Squares of differential operators for a quartic dispersion

(a) On the line, with p = −i d/dx, let H = p⁴ + 2px²p + p² + (1/2)x⁴ − x². Enclose E₀, the infimum of ⟨H⟩.
(b) As in (a), with H = p⁴ + 2px²p + p² + (1/2)x⁴ − 4x².
(c) As in (a), with H = p⁴ + 2px²p + p² + (1/2)x⁴ − 6x².

Bounds are rounded outwards (lower ones down, upper ones up). Gaps and percentages come from the rounded numbers as printed.

(a) H is real, so take ψ real. Products are reduced by parts: ∫fψψ′ = −½∫f′ψ², ∫fψ′ψ″ = −½∫f′ψ′² and ∫fψψ″ = ∫(½f″ψ² − fψ′²).

The squares
  ‖ψ″ − (7/10)x²ψ + (11/10)ψ‖² = ⟨p⁴ + (7/5)px²p − (11/5)p² + (49/100)x⁴ − (77/50)x² − 19/100⟩
  (1/100)‖x²ψ + (1/3)ψ‖² = ⟨(1/100)x⁴ + (1/150)x² + 1/900⟩
  (3/5)‖xψ′‖² = ⟨(3/5)px²p⟩
  (16/5)‖ψ′ + (13/32)xψ‖² = ⟨(16/5)p² + (169/320)x² − 13/10⟩
  (1/192)‖xψ‖² = ⟨(1/192)x²⟩
add up to ⟨H − 67/45⟩, so E₀ ≥ 67/45 > 1.4888.

Mixing xψ′ into the squares does better:
  ‖ψ″ + (7/10)x²ψ + (73/40)xψ′ + (29/40)ψ‖² = ⟨p⁴ + (3089/1600)px²p − (131/40)p² + (49/100)x⁴ − (1127/400)x² + 241/400⟩
  (1/100)‖x²ψ + (9/4)xψ′ − (3/4)ψ‖² = ⟨(81/1600)px²p + (1/100)x⁴ − (33/400)x² + 9/400⟩
  (3/160)‖xψ′ + ψ‖² = ⟨(3/160)px²p⟩
  (171/40)‖ψ′ + (2/3)xψ‖² = ⟨(171/40)p² + (19/10)x² − 57/20⟩
These add up to ⟨H − 89/40⟩, so E₀ ≥ 89/40 = 2.225.

The state e^(−x²/3) has ⟨p⁴⟩ = 1/3, ⟨px²p⟩ = 3/4, ⟨p²⟩ = 1/3, ⟨x⁴⟩ = 27/16 and ⟨x²⟩ = 3/4, so E₀ ≤ 1/3 + 3/2 + 1/3 + 27/32 − 3/4 = 217/96 < 2.2605.

So 2.2250 ≤ E₀ ≤ 2.2605, a gap of 2.0% of the height above the least value of H's Weyl symbol (1.76). Numerically (uncertified) E₀ ≈ 2.25580. On the same scale the lower bounds 1.4888 and 2.2250 miss it by 44% and 1.8%, and the upper by 0.27%.

(b) The squares
  ‖ψ″ − (11/16)x²ψ + (23/8)ψ‖² = ⟨p⁴ + (11/8)px²p − (23/4)p² + (121/256)x⁴ − (253/64)x² + 441/64⟩
  (7/256)‖x²ψ − (22/7)ψ‖² = ⟨(7/256)x⁴ − (11/64)x² + 121/448⟩
  (5/8)‖xψ′‖² = ⟨(5/8)px²p⟩
  (27/4)‖ψ′ + (7/54)xψ‖² = ⟨(27/4)p² + (49/432)x² − 7/8⟩
  (5/432)‖xψ‖² = ⟨(5/432)x²⟩
add up to ⟨H + 44/7⟩, so E₀ ≥ −44/7 > −6.286.

Mixing xψ′ into the squares does better:
  ‖ψ″ + (7/10)x²ψ + (9/5)xψ′ − (1/5)ψ‖² = ⟨p⁴ + (46/25)px²p − (7/5)p² + (49/100)x⁴ − (203/50)x² + 9/5⟩
  (1/100)‖x²ψ + 4xψ′ + (3/2)ψ‖² = ⟨(4/25)px²p + (1/100)x⁴ − (9/100)x² − 3/80⟩
  (12/5)‖ψ′ + (1/4)xψ‖² = ⟨(12/5)p² + (3/20)x² − 3/5⟩
These add up to ⟨H + 93/80⟩, so E₀ ≥ −93/80 > −1.163.

The state e^(−x²/6) has ⟨p⁴⟩ = 1/12, ⟨px²p⟩ = 3/4, ⟨p²⟩ = 1/6, ⟨x⁴⟩ = 27/4 and ⟨x²⟩ = 3/2, so E₀ ≤ 1/12 + 3/2 + 1/6 + 27/8 − 6 = −7/8 = −0.875.

The state (1 + 3x²/10)e^(−3x²/10) has ⟨p⁴⟩ = 11/100, ⟨px²p⟩ = 35/36, ⟨p²⟩ = 1/6, ⟨x⁴⟩ = 2275/324 and ⟨x²⟩ = 275/162, so E₀ ≤ 11/100 + 35/18 + 1/6 + 2275/648 − 550/81 < −1.058.

So −1.163 ≤ E₀ ≤ −1.058, a gap of 1.8% of the height above the least value of H's Weyl symbol (5.94). Numerically (uncertified) E₀ ≈ −1.0609. On the same scale the lower bounds −6.286 and −1.163 miss it by 88% and 1.7%, and the upper bounds −0.875 and −1.058 by 3.1% and 0.049%.

(c) The squares
  ‖ψ″ − (7/10)x²ψ + (17/4)ψ‖² = ⟨p⁴ + (7/5)px²p − (17/2)p² + (49/100)x⁴ − (119/20)x² + 1333/80⟩
  (1/100)‖x²ψ − (15/2)ψ‖² = ⟨(1/100)x⁴ − (3/20)x² + 9/16⟩
  (3/5)‖xψ′‖² = ⟨(3/5)px²p⟩
  (19/2)‖ψ′ + (8/95)xψ‖² = ⟨(19/2)p² + (32/475)x² − 4/5⟩
  (31/950)‖xψ‖² = ⟨(31/950)x²⟩
add up to ⟨H + 657/40⟩, so E₀ ≥ −657/40 = −16.425.

Mixing xψ′ into the squares does better:
  ‖ψ″ + (17/25)x²ψ + (44/25)xψ′ − (34/25)ψ‖² = ⟨p⁴ + (1086/625)px²p + (24/25)p² + (289/625)x⁴ − (136/25)x² + 3502/625⟩
  (47/1250)‖x²ψ + (104/47)xψ′ − (194/47)ψ‖² = ⟨(5408/29375)px²p + (47/1250)x⁴ − (14/25)x² + 28906/29375⟩
  (92/1175)‖xψ′ + (5/23)ψ‖² = ⟨(92/1175)px²p − 72/5405⟩
  (1/25)‖ψ′‖² = ⟨(1/25)p²⟩
These add up to ⟨H + 756/115⟩, so E₀ ≥ −756/115 > −6.574.

The state e^(−x²/8) has ⟨p⁴⟩ = 3/64, ⟨px²p⟩ = 3/4, ⟨p²⟩ = 1/8, ⟨x⁴⟩ = 12 and ⟨x²⟩ = 2, so E₀ ≤ 3/64 + 3/2 + 1/8 + 6 − 12 = −277/64 < −4.328.

The state (1 + x²)e^(−x²/4) has ⟨p⁴⟩ = 7/16, ⟨px²p⟩ = 7/4, ⟨p²⟩ = 1/4, ⟨x⁴⟩ = 23 and ⟨x²⟩ = 11/3, so E₀ ≤ 7/16 + 7/2 + 1/4 + 23/2 − 22 = −101/16 < −6.312.

So −6.574 ≤ E₀ ≤ −6.312, a gap of 2.4% of the height above the least value of H's Weyl symbol (10.7). Numerically (uncertified) E₀ ≈ −6.3485. On the same scale the lower bounds −16.425 and −6.574 miss it by 94% and 2.1%, and the upper bounds −4.328 and −6.312 by 19% and 0.34%.